Freezing one spin at a time: a lower bound for a C₁₁H₁₁ cation with one pentagon in the Hubbard model

The neutral parent is C₁₁H₁₁, with the SMILES [CH2]C1=CC(C(=C)C=C)=CC1=C. Its 11 carbons, numbered in that order, have one π orbital each, and the 11 bonds are 1–2–3–4–5–6, 7–8, 9–10–11, 2–10, 4–9 and 5–7. The Hamiltonian is H = −t Σ hᵢⱼ + U Σ nᵢ↑nᵢ↓, where hᵢⱼ = Σσ (c†ᵢσ cⱼσ + h.c.) hops along a bond. Here t = 1 and U = 1, so energies are in units of t.

We bound E₀, the lowest energy of this finite lattice model with 10 π electrons, from below using only 11×11 matrices.

Bounds are rounded outwards (lower ones down, upper ones up), unless marked “about”. Gaps and percentages come from the printed numbers.

The Hückel levels are −2.337, −1.781, −1 (twice), −0.528, 0, 0.440, 0.706, 1.384, 2 and 2.116, so 10 free electrons close a shell below a gap of 0.528. Minimizing the one-body part and the interaction separately gives about −13.29. From above, the best determinant found gives −10.9744 and a Lanczos vector of spin 0 over 213,444 determinants gives E₀ ≤ −11.1958, a correlation energy of 0.2214.

Every multiplet has a state with five electrons of each spin. Write H = H↑ + H↓, where H↑ has the up spins' one-body terms and half of the interaction. The down electrons don't move in H↑ (a Falicov–Kimball model), so its minimum is found by freezing them on five atoms, raising those by 0.5, and filling the lowest five levels. H↓ has the same minimum. There are 462 patterns, in 254 symmetry classes, and all were bounded in interval arithmetic in 0.02 s. These are the lowest eight and the highest two. A bond is cut if just one of its ends holds a frozen electron.

frozen on | equivalent patterns | bonds cut | moving electrons there | energy ≥
{1, 3, 8, 9, 11} | 1 | 7 | 1.53 | −5.7766
{1, 3, 5, 9, 11} | 1 | 9 | 1.58 | −5.7633
{1, 3, 7, 9, 11} | 1 | 8 | 1.58 | −5.7625
{1, 3, 6, 9, 11} | 1 | 7 | 1.60 | −5.7569
{1, 3, 5, 8, 11} | 2 | 8 | 1.54 | −5.7554
{1, 3, 6, 7, 11} | 2 | 7 | 1.56 | −5.7456
{1, 3, 5, 7, 11} | 2 | 7 | 1.61 | −5.7344
{1, 3, 6, 8, 11} | 2 | 6 | 1.64 | −5.7267
{2, 5, 6, 7, 8} | 2 | 4 | 2.38 | −5.4227
{4, 5, 6, 7, 8} | 1 | 2 | 2.38 | −5.4223

With {1, 3, 8, 9, 11} frozen, the filled levels are −2.194, −1.714, −0.808, −0.686 and −0.375, and the next is 0.500. Before rounding, the filled levels add up to the table's first energy, so E₀ ≥ 2×(−5.7766) = −11.5532. That closes 83% of the distance from −13.29 to the upper bound and leaves 161% of the correlation energy.

Nothing yet makes the frozen and the moving electrons share one density, as the two spins do at Sᶻ = 0 in any multiplet. Adding Σ wᵢ(nᵢ↑ − nᵢ↓) to H↑ and subtracting it from H↓ leaves H unchanged, and keeps the halves mirror images. A moving electron now pays wᵢ and a frozen one −wᵢ. The table gives mean densities per spin and atom for the pattern above, each rounded on its own, and tuned values of w, with w₁ = 0.

equivalent atoms | frozen | moving | trial state | w
1, 11 | 1 | 0.25 | 0.36 | 0
2, 10 | 0 | 0.59 | 0.49 | 0.08
3, 9 | 1 | 0.34 | 0.41 | 0.04
4 | 0 | 0.60 | 0.49 | 0.09
5 | 0 | 0.48 | 0.50 | 0.07
6 | 0 | 0.61 | 0.49 | 0.06
7 | 0 | 0.60 | 0.50 | 0.08
8 | 1 | 0.35 | 0.50 | 0.07

lowest patterns now | bonds cut | filled levels' sum ≥ | Σw over the pattern | energy ≥
{2, 4, 6, 7, 9} | 9 | −5.2869 | 0.35 | −5.6369
{1, 4, 6, 7, 10} | 10 | −5.3248 | 0.31 | −5.6348
{1, 3, 4, 6, 7} | 7 | −5.3647 | 0.27 | −5.6347
{1, 3, 6, 7, 10} | 9 | −5.3729 | 0.26 | −5.6329
{1, 4, 6, 7, 11} | 8 | −5.4028 | 0.23 | −5.6328
{2, 3, 5, 8, 9} | 9 | −5.3326 | 0.3 | −5.6326

So E₀ ≥ 2×(−5.6369) = −11.2738, and the gap shrinks by 78%, to 35% of the correlation energy. For other U and electron numbers N the same steps give:

U | N | a lowest pattern at w = 0 | bonds cut | E₀ ≥ | with tuned w | E₀ ≤ (determinant)
−4 | 10 | {2, 4, 6, 7, 10} | 10 | −26.990 | −26.699 | −24.802
0.5 | 10 | {1, 3, 8, 9, 11} | 7 | −12.370 | −12.218 | −12.130
2 | 10 | {1, 3, 8, 9, 11} | 7 | −10.201 | −9.780 | −8.696
4 | 10 | {1, 3, 5, 8, 11} | 8 | −8.339 | −7.875 | −5.826
8 | 10 | {1, 3, 5, 8, 11} | 8 | −6.434 | −6.015 | −3.726
16 | 10 | {1, 3, 5, 6, 8} | 6 | −5.098 | −4.843 | −2.759
1 | 8 | {1, 6, 8, 11} | 4 | −11.449 | −10.918 | −10.669
1 | 12 | {2, 4, 5, 6, 7, 10} | 7 | −10.483 | −10.321 | −9.987